An acceptor in a spherical valence band without spin–orbit coupling under uniaxial strain

The Luttinger parameters are γ₁ = 1 and γ₂ = γ₃ = 0.2. With spin-1 matrices J, in effective atomic units, H = 0.9p² − 0.6(p·J)² + 0.25J_z² − 1/r. Enclose E, the lowest level with F_z = L_z + J_z = 1 and even parity, in the 3D continuum.

Bounds are rounded outwards (lower ones down, upper ones up), and each ε up to which W ≥ 0 is proved is rounded down. Gaps and percentages come from the printed numbers.

The bands' inverse masses are 0.6 and 1.8. At p = 0 the states J_z = 1, 0, −1 have energies 0.25, 0 and 0.25, so the lowest edge is E₀ = 0. The kinetic energy is ½p·Gp for a 9×9 matrix G, whose symmetric choice has eigenvalues 0 (×3), 1.2 (×5) and 3. The momenta commute, so 0.6iε_abc J_c can be added to G_ab for free, which makes them 0.6 (×8) and 4.2.

The kinetic energy is at least 0.3p², and the sector's lowest Coulomb level has n = 1, so E ≥ −1/(2·0.6·1²) ≥ −0.8334. From above, the trial function e^(−λr) with nℓ, m, spin = 1s, 0, 1 has ⟨H⟩ = 0.5λ² − λ + 0.25, and λ = 1 gives E ≤ −0.25.

To prove E ≥ ε, show that H − ε has no negative eigenvalue. For a share t of the kinetic energy, write H − ε = [t(p² + λ²)/2 − 1/r] + W. The bracket is diagonal in the Sturmians, which are Coulomb functions with the common exponent λ and ⟨1/r⟩ = 1. Its entries are tλn − 1, with n = radial nodes + ℓ + 1, so only the first few are negative. W is a sum of squares ‖Xψ‖². Projecting each Xψ on a few Sturmians can only lower it, and leaves a finite matrix (Bazley–Fox).

Take t = 0.59, λ = 1.5 and ε = −0.6638, so that W = ½p·(G − 0.59)p + diag(0.25005, 0.00005, 0.25005). Drop the last term, which is positive. Let c₁ to c₁₀ be ψ's coefficients on (nℓ, m, spin) = (1s, 0, 1), (2s, 0, 1), (3s, 0, 1), (3d, 2, −1), (3d, 1, 0), (3d, 0, 1), (4s, 0, 1), (4d, 2, −1), (4d, 1, 0), (4d, 0, 1). The bracket is nonnegative on all others, and on these it gives
  −0.115c₁² + 0.77c₂² + 1.655c₃² + 1.655c₄² + 1.655c₅² + 1.655c₆² + 2.54c₇² + 2.54c₈² + 2.54c₉² + 2.54c₁₀².
Projected on n ≤ 3, the term in p·(G − t)p adds
  0.2768(c₁ + (√2/3)c₂ − (√3/3)c₃ + (80/41)c₄ − (40√2/41)c₅ + (40√6/123)c₆ − (1/3)c₇ + (40√6/123)c₈ − (40√3/123)c₉ + (40/123)c₁₀)²
  + 0.3075(c₂ − (√2/2)c₇ + (40√3/41)c₈ − (20√6/41)c₉ + (20√2/41)c₁₀)²
  + 0.03534(c₄ − 0.5270c₅ + 0.3043c₆ + (√6/6)c₈ − 0.2152c₉ + 0.1242c₁₀)²
  + 0.01235(c₅ − 0.1567c₆ + (√6/6)c₉ − 0.06399c₁₀)²
  + 0.009814(c₆ + (√6/6)c₁₀)²
  + 0.02945(c₈ − 0.5270c₉ + 0.3043c₁₀)²
  + 0.01030(c₉ − 0.1567c₁₀)²
  + 0.008179(c₁₀)².
The sum has the diagonal 0.162, 1.14, 1.75, 2.74, 2.20, 1.84, 2.72, 3.63, 3.09, 2.73. Eliminating c₁₀ down to c₁ gives the pivots 2.73, 3.05, 3.39, 2.65, 1.83, 2.12, 2.38, 1.70, 0.970, 0.012. With no negative pivots, E ≥ −0.6638.

Now every square is projected on n ≤ N + 1 and ℓ ≤ max ℓ + 1. The upper bound is Rayleigh–Ritz's on n ≤ N, with its own λ, and both are checked in interval arithmetic.
N | max ℓ | functions | λ | t | lower | upper | gap/binding | seconds, given λ
1 | 0 | 1 | 1.2 | 0.598 | −0.458 | −0.25 | 0.53 | 0.06
2 | 1 | 2 | 1.2 | 0.58 | −0.423 | −0.25 | 0.44 | 0.05
3 | 2 | 6 | 1.1 | 0.598 | −0.408 | −0.3834 | 0.063 | 0.06
5 | 4 | 17 | 1.1 | 0.59 | −0.3978 | −0.3905 | 0.019 | 0.07
7 | 5 | 31 | 1.1 | 0.59 | −0.3948 | −0.39154 | 0.0083 | 0.08
10 | 6 | 64 | 1.1 | 0.59 | −0.3932 | −0.39192 | 0.0033 | 0.08
14 | 7 | 104 | 1.1 | 0.59 | −0.39253 | −0.392028 | 0.0013 | 0.1
20 | 8 | 200 | 1.1 | 0.59 | −0.39224 | −0.392050 | 4.8e-4 | 0.2
28 | 10 | 358 | 1.1 | 0.59 | −0.392129 | −0.392054 | 1.9e-4 | 0.4
40 | 13 | 634 | 1.1 | 0.59 | −0.392083 | −0.392055 | 7.1e-5 | 1
The binding energy obeys 0.392055 ≤ −E ≤ 0.392083, and relative gaps use its lower end. The earlier lower bounds fall short of the best upper one by 113% (heaviest mass) and 69% (the worked projection).

Keeping only the lowest angular momenta, at N = 20 and the same λ, with t searched afresh:
max ℓ | its weight in ψ at N = 40 (uncertified) | lower | upper
0 | 0.9062 | −0.417 | −0.24
2 | 0.0936 | −0.39228 | −0.39185
4 | 1.8e-4 | −0.39224 | −0.392049
6 | 3.0e-7 | −0.39224 | −0.392050

At N = 20 and λ = 1.1, a small t leaves more Sturmians with tλn < 1, and a large t makes W ≥ 0 fail sooner:
t | 1/(tλ) | W ≥ 0 is proved up to ε = | lower
0.06 | 15.2 | −0.0363 | none found
0.1 | 9.09 | −0.0605 | −0.4020
0.3 | 3.03 | −0.1815 | −0.3933
0.59 | 1.54 | −0.3570 | −0.39224

The best Ritz function's moments (uncertified), with the first trial's in brackets, are ⟨1/r⟩ ≈ 1.26 (1.00), ⟨r⟩ ≈ 1.24 (1.50), ⟨p²⟩ ≈ 1.88 (1.00), ⟨J_z⟩ ≈ 0.872 (1.00) and ⟨J_z²⟩ ≈ 0.957 (1.00).

Other levels, bounded the same way:
sector | level | lower | upper | level − E ≥ | ≤
F_z = 0, even | 1 | −0.62419 | −0.62414 | −0.23214 | −0.23205
F_z = 1, odd | 1 | −0.17700 | −0.17699 | 0.21505 | 0.21510
F_z = 0, odd | 1 | −0.11839 | −0.11837 | 0.27366 | 0.27372

Varying the coefficient of J_z²:
coefficient of J_z² | binding at least | at most
0 | 0.63413 | 0.63418
0.125 | 0.51252 | 0.51257
0.25 | 0.39205 | 0.39209
0.5 | 0.16009 | 0.16046
1 | 0.05638 | 0.05640